Quantum free energy of a sextic well with a negative quartic term at T = 1/2

With ħ and Boltzmann's constant 1, H = p²/2 + V on the whole line, and V = (1/4)x⁶ − (3/8)x⁴ + 2x². Bound F = −T ln Z, where Z = tr e^(−H/T).

Bounds are rounded outwards (lower ones down, upper ones up), and the gaps between them come from the printed numbers, unless stated otherwise.

Take a Gaussian state centred at 0 with variances 1/4 in x and 11/10 in p. By Wick, ⟨x⁶⟩ = 15/64, ⟨x⁴⟩ = 3/16 and ⟨x²⟩ = 1/4, so ⟨H⟩ = 11/20 + 15/256 − 9/128 + 1/2 = 1329/1280. The variances' product is (n + ½)² = 11/40, and that Bose occupation n gives the entropy S = (n + 1)ln(n + 1) − n ln n ≈ 0.1153. Any state has ⟨H⟩ − TS ≥ F (Gibbs–Bogoliubov), so F ≤ 0.9807.

Oscillator states |n⟩ of frequency 2 have ⟨H⟩ = (5/64)n³ − (3/128)n² + (129/64)n + 253/256, whose lowest values are 0.988, 3.059, 5.551, 8.934, 13.676. By Peierls's inequality their Boltzmann factors sum to at most Z, so all those with n ≤ 39 together give F ≤ 0.9804.

From below, V = (119/64)x² + P with P = ((1/4)x²)(x² − 3/4)² ≥ 0. Dropping P lowers every level, and leaves a harmonic well with floor 0 and ω² = 119/32. The floor plus T ln(2 sinh(ω/2T)), about 0.9535, gives F ≥ 0.9535.

Golden–Thompson, tr e^(A+B) ≤ tr e^A e^B, puts F above its classical value: Z ≤ √(T/2π) ∫e^(−V/T). The first factor is 0.2821, and interval arithmetic puts the integral at most 0.9056, so F ≥ 0.6823. Keeping ω²x²/2 with the kinetic energy, for ω = 2, Mehler's kernel gives Z ≤ √(ω/(2π sinh(ω/T))) ∫exp((κx² − V)/T) with κ = ω²/2 − Tω tanh(ω/2T) ≈ 1.036. The first factor is 0.10800005, and with κ unrounded the integral is at most 1.328727, so F ≥ 0.9707.

Jensen's inequality for paths about their centroid (Feynman–Hibbs) smears V with variance 1/(12T) = 1/6 into (1/4)x⁶ + (1/4)x⁴ + (31/16)x² + 23/72. The same formula then bounds Z from below, with an integral of at least 0.4604, so F ≤ 1.0206. Binding paths to their centroid with frequency ω = 2 (Feynman–Kleinert) cuts the variance to v = (T/ω²)(u coth u − 1) ≈ 0.13433, where u = ω/2T, and adds T ln(sinh u/u) − ω²v/2 ≈ 0.0290. The potential is then about 0.25x⁶ + 0.1287x⁴ + 1.901x² + 0.2864. Unrounded, it gives an integral of at least 0.50054, so F ≤ 0.9788.

Another split, picked for its gap in a larger basis, is V = (7/2)x² − 5/2 + P with P = ((1/4)x² + 5/8)(x² − 2)². Now keep P, and let Π project on the harmonic well's lowest states. The levels of ΠHΠ bound F from above. Replacing P by the smaller PΠ(ΠPΠ)⁻¹ΠP (Bazley–Fox) bounds it from below, and changes only finitely many harmonic levels, so the rest sum exactly. Gaps are relative to the estimated mean energy above V's minimum, Δ ≈ 1.02.
states | F ≥ | F ≤ | gap/Δ | time
2 | 0.963 | 1.017 | 5.3% | <0.01 s
4 | 0.97667 | 0.97766 | 0.097% | <0.01 s
6 | 0.97683 | 0.97755 | 0.071% | <0.01 s
8 | 0.976927 | 0.976967 | 0.0039% | <0.01 s
12 | 0.9769411 | 0.9769442 | 0.00030% | <0.01 s
16 | 0.9769420 | 0.9769424 | 3.9×10⁻⁵% | <0.01 s
With 8 states the first levels lie in [0.9855, 0.9857], [3.0155, 3.0161], [5.264, 5.269], [7.840, 7.850], [10.72, 10.89]. With the first split, 12 states would leave an unrounded gap of 0.00070% of Δ.

These are the bounds on F over a range of temperatures, with each simple method's parameters chosen anew.
T | harmonic: F ≥ | classical: F ≥ | Mehler: F ≥ | 16 states | Gaussian: F ≤ | Peierls: F ≤ | Hibbs: F ≤ | Kleinert: F ≤
2 | 0.003 | 0.032 | 0.128 | [0.145, 0.146] | 0.194 | 0.180 | 0.149 | 0.147
1 | 0.807 | 0.675 | 0.840 | [0.849, 0.850] | 0.859 | 0.860 | 0.858 | 0.851
1/2 | 0.953 | 0.682 | 0.970 | [0.976, 0.977] | 0.981 | 0.981 | 1.021 | 0.979
1/4 | 0.964 | 0.516 | 0.977 | [0.985, 0.986] | 0.989 | 0.989 | 1.235 | 0.988
1/8 | 0.964 | 0.345 | 0.973 | [0.985, 0.986] | 0.989 | 0.989 | 2.356 | 0.989